Four electrons on a sphere

Four electrons move on a continuous sphere of radius R = 3 bohr. In units of R and ħ²/mR², and with angular momenta l, H = Σ½lᵢ² + ΣV over six pairs, with V = 3/r along the chord r. E is the lowest level of symmetry ⁵Fᵉ.

Bounds are rounded outwards (lower ones down, upper ones up). Gaps come from the printed numbers.

Shells l = 0, 1, 2, 3, … have energies 0, 1, 3, 6, … This symmetry first occurs in the configuration sp²d, and has 1, 1, 2, 3, 1, 6, 1, … multiplets at kinetic energies 5, 8, 9, 10, 12, 13, 14, … So r ≤ 2 gives E ≥ 5 + 6 × 1.5 = 14.

In Legendre polynomials 1/r = ΣPₖ and r = 4/3 − (4/5)P₁ − (4/21)P₂ − (4/45)P₃ − … By exchange symmetry and angular momentum J, that state and the first of some other symmetries have these numbers of pairs.
pair | J | ⟨1/r⟩ = ⟨P₀⟩ + ⟨P₁⟩ + … | ⟨r⟩ | ⁵Fᵉ | ⁵Dᵉ | ³Gᵉ | ¹Gᵉ
sp, antisymmetric | 1 | 1 − 1/3 = 2/3 | 8/5 | 2 | 2 | 3/2 | 3/2
sp, symmetric | 1 | 1 + 1/3 = 4/3 | 16/15 | 0 | 0 | 1/2 | 1/2
sd, antisymmetric | 2 | 1 + 0 − 1/5 = 4/5 | 48/35 | 1 | 1 | 1 | 0
sd, symmetric | 2 | 1 + 0 + 1/5 = 6/5 | 136/105 | 0 | 0 | 0 | 1
p², antisymmetric | 1 | 1 + 0 − 1/5 = 4/5 | 48/35 | 1 | 1 | 0 | 0
p², symmetric | 2 | 1 + 0 + 1/25 = 26/25 | 232/175 | 0 | 0 | 1 | 1
pd, antisymmetric | 1 | 1 − 1/15 + 1/5 − 9/35 = 92/105 | 48/35 | 0 | 9/10 | 0 | 0
pd, antisymmetric | 2 | 1 + 1/5 − 1/5 − 3/35 = 32/35 | 128/105 | 2/3 | 1/6 | 0 | 0
pd, antisymmetric | 3 | 1 − 2/5 + 2/35 − 3/245 = 158/245 | 1208/735 | 4/3 | 14/15 | 3/2 | 3/2
pd, symmetric | 3 | 1 + 2/5 + 2/35 + 3/245 = 72/49 | 736/735 | 0 | 0 | 1/2 | 1/2
For ⁵Fᵉ, first order is 5 + 3 × (1.3333 + 0.8000 + 0.8000 + 0.6095 + 0.8599), so E ≤ 18.209. Bazley's V ≥ Π(ΠV⁻¹Π)⁻¹Π, with Π projecting on this configuration, puts 1/⟨r⟩ for ⟨1/r⟩, giving 5 + 3 × (1.2500 + 0.7292 + 0.7292 + 0.5469 + 0.8113) ≈ 17.200, but the untouched levels start at 8, so only that much is proved.

Projecting V + c on all products under a kinetic cut leaves the others above cut − 6c. For example 1/(V + 3.1) ≈ 0.180 − 0.0568P₁ − 0.0304P₂ − 0.0187P₃ − … Against Rayleigh–Ritz there, relative to the Coulomb shift 12.9:
cut | multiplets | c | lower | upper | gap | time
9 | 2 | 0 | 9.000 | 18.178 | 71% | 9 ms
13 | 8 | 0 | 13.000 | 17.948 | 38% | 30 ms
17 | 23 | 0 | 17.000 | 17.889 | 6.9% | 70 ms
22 | 51 | 0.6 | 17.834 | 17.874 | 0.31% | 0.15 s
28 | 110 | 1.6 | 17.848 | 17.868 | 0.16% | 0.35 s
37 | 233 | 3.1 | 17.855 | 17.866 | 0.085% | 2.2 s
At the last cut c = 0 would give 17.850. Altogether 17.855 ≤ E ≤ 17.866. In the trial state's main configurations, the projected (and trial) state has weight 0.952 (0.951) in sp²d, 0.014 (0.014) in spdf, 0.012 (0.012) in p³f, 0.011 (0.011) in sd³ and 0.004 (0.004) in p²d², and its pairs average P₁ ≈ −0.220 (−0.221), P₂ ≈ −0.094 (−0.095) and P₃ ≈ 0.007 (0.007).

The same method encloses those other symmetries' lowest levels.
symmetry | first in | first order | lowest level | against E
⁵Dᵉ | sp²d | 5 + 3 × (1.3333 + 0.8000 + 0.8000 + 0.7886 + 0.1524 + 0.6019) ≈ 18.429 | [18.076, 18.098] | 0.210 to 0.243 above
³Gᵉ | sp²d | 5 + 3 × (1.0000 + 0.6667 + 0.8000 + 1.0400 + 0.9673 + 0.7347) ≈ 20.626 | [18.805, 18.902] | 0.939 to 1.047 above
¹Gᵉ | sp²d | 5 + 3 × (1.0000 + 0.6667 + 1.2000 + 1.0400 + 0.9673 + 0.7347) ≈ 21.826 | [18.957, 19.037] | 1.091 to 1.182 above